57 particles with the Coulomb repulsion 1/r in a periodic 2D cell

57 identical classical particles lie in a periodic cell of area 57, which is a square. They and their images interact by v(r) = 1/r, in a uniform neutralizing background. Enclose e₀, the least value of the energy per particle e.

Bounds, including those on the frustration, are rounded outwards (lower ones down, upper ones up) after allowing for numerical error, which can move even a round value. Gaps come from the printed bounds.

The edges are 7.55, 7.55, and the wave exp(2πik·x) with indices (n₁ n₂) has k² = q/57, where q = n₁² + n₂². Take Ewald's split v = s + w with s = erfc(√π r)/r, and let a hat denote the Fourier transform. Then e = b + ½ Σ s(r) + ½ Σ m ŵ(k). The first sum is over a particle's partners and images, averaged over particles, and the second over k ≠ 0, with m = |Σ exp(2πik·x)|²/3249. The constant is b = [−ŝ(0) − w(0)]/2 = −2. Both sums are nonnegative, so e₀ ≥ −2.0001.

A Bravais lattice fits if its reciprocal basis has integer indices with determinant ±57. The best found are:
basis | q | first three r (partners) | ½ Σ s | ½ Σ m ŵ | e, at most
(7 −3) (5 6) | 58, 61 | 1.009 (2), 1.034 (2), 1.221 (2) | 0.022382 | 0.022382 | −1.95523
(7 −2) (4 7) | 53, 65 | 0.964 (2), 1.068 (2), 1.257 (2) | 0.02453 | 0.02453 | −1.95094
(1 7) (8 −1) | 50, 65 | 0.937 (2), 1.068 (2), 1.408 (2) | 0.0277 | 0.0277 | −1.9446
(6 −3) (1 9) | 45, 82 | 0.889 (2), 1.199 (2), 1.221 (2) | 0.03322 | 0.03322 | −1.9335
The best of 304 numerical descents is lower by 0.00291. A particle's nearest partners average 0.035 at 0.92, 0.14 at 0.94, 0.28 at 0.99–1.00, 0.14 at 1.03, 4.28 at 1.04–1.10 and 0.49 at 1.11–1.12, and its verified energy gives e₀ ≤ −1.95814.

Following Delsarte and Yudin, move a function g(x) = Σ g_k cos(2πk·x)/57 from the first sum to the second. Both stay nonnegative if g lies below s summed over images and g_k ≥ −ŵ(k), and the bound rises by [g₀ − g(0)]/2. Linear programs find g, and Taylor bounds on boxes prove the inequality. Gaps are relative to the 0.0419 between b and the upper bound. Unused waves have g_k = 0, so their ½ Σ m ŵ is dropped, which is listed for the best trial on the same scale. The relaxed (dual) optimum can give an unused wave an impossible m ≤ −0.002, and the first with k² < 5.5 is named.
q up to | waves | lower bound | gap | dropped | violated | seconds
18 | 60 | −1.9973 | 93% | 50% | m(4 2) = −0.44 | 0.2
37 | 120 | −1.9851 | 64% | 49% | m(6 2) = −0.31 | 0.3
61 | 192 | −1.9808 | 54% | 45% | m(9 1) = −0.011 | 0.3
125 | 400 | −1.96081 | 6.4% | under 0.1% | m(8 8) = −0.13 | 0.6
185 | 592 | −1.96039 | 5.4% | under 0.1% | m(14 1) = −0.013 | 1.0
281 | 884 | −1.96038 | 5.3% | under 0.1% | m(13 11) = −0.024 | 1.6
So −1.96038 ≤ e₀ ≤ −1.95814.

Some waves of the best certificate, with m averaged over those related by symmetry (uncertified; 0 means zero within the solvers' tolerance):
indices | number | q | k | ŵ | ŵ + g_k | m, relaxed | m, trial
(1 0) | 4 | 1 | 0.132 | 5.59 | 5.63 | 0 | 2×10⁻⁷
(1 1) | 4 | 2 | 0.187 | 3.41 | 3.45 | 0 | 5×10⁻⁷
(2 0) | 4 | 4 | 0.265 | 1.91 | 1.94 | 0 | 8×10⁻⁷
(4 2) | 8 | 20 | 0.592 | 0.232 | 0.218 | 0 | 0.00014
(6 3) | 8 | 45 | 0.889 | 0.0292 | 0.0121 | 0 | 0.0013
(7 0) | 4 | 49 | 0.927 | 0.0217 | 0.00660 | 0 | 0.0013
(5 5) | 4 | 50 | 0.937 | 0.0202 | 0.00546 | 0 | 0.0026
(7 1) | 8 | 50 | 0.937 | 0.0202 | 0.00558 | 0 | 0.00066
(6 4) | 8 | 52 | 0.955 | 0.0174 | 0.0037 | 0 | 0.0066
(7 2) | 8 | 53 | 0.964 | 0.0162 | 0.0032 | 0 | 0.0024
(7 3) | 8 | 58 | 1.009 | 0.0114 | 0.00094 | 0 | 0.0059
(6 5) | 8 | 61 | 1.034 | 0.00919 | 0.00012 | 0 | 0.013
(8 0) | 4 | 64 | 1.060 | 0.00746 | 0 | 0.33 | 0.39
(7 4) | 8 | 65 | 1.068 | 0.00696 | 0 | 0.37 | 0.42
(8 1) | 8 | 65 | 1.068 | 0.00696 | 0 | 0.019 | 0.0091
(8 2) | 8 | 68 | 1.092 | 0.00566 | 0 | 0.13 | 0.0038
(6 6) | 4 | 72 | 1.124 | 0.00431 | 0 | 0.13 | 0.0076
(8 3) | 8 | 73 | 1.132 | 0.00403 | 6.1×10⁻⁵ | 0 | 0.0014
(7 5) | 8 | 74 | 1.139 | 0.00376 | 0 | 0.0037 | 0.0090
(8 4) | 8 | 80 | 1.185 | 0.00252 | 0.00056 | 0 | 0.016
(9 0) | 4 | 81 | 1.192 | 0.00235 | 0.00060 | 0 | 0.021
Over all waves, and from unrounded values, the trial's ½ Σ (ŵ + g_k) m is 53% of the gap, with 6% from (4 2), and its pairs' s − g is the rest.

The infinite triangular crystal has e = −1.960516. This cell provably frustrates it, by between 0.00013 and 0.0024 per particle.